Bounds on the magnetization curve of the spin-1/2 Heisenberg antiferromagnet on the star lattice with centred triangles, J = (1, 1, 1/3)

Spins 1/2 sit on the infinite star lattice with centred triangles. Its 2D cell has eight sites (A1 to A6, B1, B2), and A6(0,−1) is A6 shifted by (0,−1) cells. Each cell's 15 bonds form three symmetry classes:
class 1, J₁ = 1: A1–A2, A1–A3, A2–A3, A4–A5, A4–A6, A5–A6 (making triangles)
class 2, J₂ = 1: A1–A6(0,−1), A2–A4, A3–A5(−1,0) (making dimers)
class 3, J₃ = 1/3: A1–B1, A2–B1, A3–B1, A4–B2, A5–B2, A6–B2 (spokes, making three-arm stars)
H = Σ J Sᵢ·Sⱼ − h Σ Sᶻᵢ counts each bond once, with ħ = 1. Bound the ground-state energy per site e at every h ≥ 0, and the field h* at which all spins become polarized.

Decimal bounds and ranges are rounded outwards (lower ends down, upper ends up), the cone's coefficient of sin²θ up and its highest h down. Gaps and the trial energy's size come from the rounded bounds.

Let c₁, c₂, c₃ be the mean of ⟨S·S⟩ over each class, and m that of ⟨Sᶻ⟩, which by site letter is m = (3/4)m(A) + (1/4)m(B). Then e = (3/4)c₁ + (3/8)c₂ + (1/4)c₃ − hm. A piece with total spin T has Tᶻ ≤ T, so any rising line under its levels, plotted against T, is an operator inequality in Tᶻ. Averaged over the piece's symmetry copies, it holds for these means in any state. S₁, S₂, … are a piece's spins as listed, and a sum of spins shares its letter with its quantum number.

The bond A1–A2 has levels −3/4, 1/4 at T = 0, 1, so c₁ ≥ max[−3/4, 2m(A) − 3/4].
The bond A1–A6(0,−1) likewise gives c₂ ≥ max[−3/4, 2m(A) − 3/4].
The bond A1–B1 likewise gives c₃ ≥ max[−3/4, m(A) + m(B) − 3/4].
(a) On the triangle {A1, A2, A3}, T = S₁+S₂+S₃ gives S₁·S₂ + S₁·S₃ + S₂·S₃ = (1/2)T(T+1) − 9/8. Its lowest level for each T is −3/4, 3/4 at T = 1/2, 3/2, and Tᶻ averages to 3m(A). So
  3c₁ ≥ max[−3/4, (9/2)m(A) − 3/2].
(b) On the tetrahedron {A1, A2, A3, B1}, T = S₁+S₂+S₃+S₄ gives S₁·S₂ + S₁·S₃ + S₁·S₄ + S₂·S₃ + S₂·S₄ + S₃·S₄ = (1/2)T(T+1) − 3/2. Its lowest level for each T is −3/2, −1/2, 3/2 at T = 0, 1, 2, and Tᶻ averages to 3m(A) + m(B). So
  3c₁ + 3c₃ ≥ max[−3/2, 3m(A) + m(B) − 3/2, 6m(A) + 2m(B) − 5/2].
(c) On the tailed triangle {A1, A6(0,−1), A2, A3}, K = S₃+S₄, L = S₂+K and T = S₁+L give 2S₁·L + S₃·S₄ = T(T+1) − L(L+1) + (1/2)K(K+1) − 3/2. Its lowest level for each T is −9/4, −9/4, 7/4 at T = 0, 1, 2, and Tᶻ averages to 4m(A). So
  5c₁ + 2c₂ ≥ max[−9/4, 16m(A) − 25/4].

Minimizing e under these, with c₁ ≤ 1/4, c₂ ≤ 1/4, c₃ ≤ 1/4, |m(A)| ≤ 1/2 and |m(B)| ≤ 1/2, gives a broken line:
h | optimal c₁, c₂, c₃ | optimal m(A), m(B) | e ≥
0 to 1/3 | −3/20, −3/4, −7/20 | −1/6, 1/2 | −77/160
1/3 to 4/5 | −3/20, −3/4, −11/60 | 0, 1/2 | −211/480 − (1/8)h
4/5 to 4/3 | −1/4, −1/2, 1/24 | 1/8, 1/2 | −35/96 − (7/32)h
4/3 to 8/3 | −1/4, −5/12, 1/12 | 1/6, 1/2 | −31/96 − (1/4)h
above 8/3 | 1/4, 1/4, 1/4 | 1/2, 1/2 | 11/32 − (1/2)h
As e is concave in h, and its slope is at least −1/2, only the corners need proof, each by a positive combination of the inequalities:
  h = 0: e = (7/40)c₂ + (1/4)(c₁ + c₃) + (1/10)(5c₁ + 2c₂) ≥ −21/160 − 1/8 − 9/40 = −77/160
  h = 1/3: e = (7/40)c₂ + (1/12)(3c₁ + 3c₃ − 3m(A) − m(B)) + (1/10)(5c₁ + 2c₂) ≥ −21/160 − 1/8 − 9/40 = −77/160
  h = 4/5: e = (7/60)(−m(B)) + (7/40)(c₂ − 2m(A)) + (1/12)(3c₁ + 3c₃ − 3m(A) − m(B)) + (1/10)(5c₁ + 2c₂) ≥ −7/120 − 21/160 − 1/8 − 9/40 = −259/480
  h = 4/3: e = (1/4)(−m(B)) + (3/8)(c₂ − 2m(A)) + (1/2)c₁ + (1/12)(3c₁ + 3c₃ − 3m(A) − m(B)) ≥ −1/8 − 9/32 − 1/8 − 1/8 = −21/32
  h = 8/3: e = (1/2)(−m(B)) + (3/8)(c₂ − 2m(A)) + (1/4)(2c₁ − 3m(A)) + (1/12)(3c₁ + 3c₃ − 6m(A) − 2m(B)) ≥ −1/4 − 9/32 − 1/4 − 5/24 = −95/96

Trial states give upper bounds. In the cone state the spins have azimuth 0° at A1, 90° at A2, 225° at A3, 270° at A4, 135° at A5, 45° at A6, 225° at B1, 270° at B2, advancing by 90° and 225° per cell along the axes, and one polar angle θ. So e ≤ −0.1907 sin²θ + (11/32) cos²θ − (1/2)h cos θ, which is least at cos θ ≈ 0.4678 h, up to 1.
State 1 has each class-2 bond at its lowest level with T = Tᶻ = 0, and the other spins up: c₁ = 0, c₂ = −3/4, c₃ = 0 and m = 1/8, so e ≤ −9/32 − (1/8)h.
State 2 has each class-1 triangle at its lowest level with T = Tᶻ = 1/2, shared equally by its sites, and the other spins up: c₁ = −1/4, c₂ = 1/36, c₃ = 1/12 and m = 1/4, so e ≤ −5/32 − (1/4)h.
State 3 has all spins up: c₁ = 1/4, c₂ = 1/4, c₃ = 1/4 and m = 1/2, so e ≤ 11/32 − (1/2)h.

The pieces are added one at a time below. Gaps are relative to 0.281, the size of the trial energy at h = 0. The last column is what the inequalities allow once e is at most the trial energy, before that is rounded.
h | e ≥ from bonds | with (a) | with (b) | with (c) | e ≤ | gap | m over its saturated value
0 | −1.032 | −0.657 | −0.532 | −0.482 | −0.281 (state 1) | 72% | ≤ 0.54
0.5 | −1.032 | −0.657 | −0.553 | −0.503 | −0.343 (state 1) | 57% | ≤ 0.60
1 | −1.032 | −0.657 | −0.615 | −0.584 | −0.406 (state 2) | 63% | ≤ 0.70
1.5 | −1.094 | −0.740 | −0.698 | −0.698 | −0.531 (state 2) | 59% | 0.08 to 0.79
2 | −1.157 | −0.865 | −0.823 | −0.823 | −0.658 (cone) | 59% | 0.21 to 1.00
2.5 | −1.219 | −0.990 | −0.948 | −0.948 | −0.906 (state 3) | 15% | 0.43 to 1.00

Above h = 8/3 the lower bound equals the polarized state's energy, so h* ≤ 8/3 < 2.667. The cone is lower than that state up to h = 2.137. Small tilts εu, with u = 1, 0, −1, 0, 1, −1, 0, 0 on A1, A2, A3, A4, A5, A6, B1, B2, do better. As Σ(uᵢ − uⱼ)² is 12, 8 and 4 by class, they change a cell's energy by ε²/2 times hΣSᵢuᵢ² − ΣJSᵢSⱼ(uᵢ − uⱼ)² = 2h − 16/3, which is negative for h < 8/3. So h* = 8/3 exactly.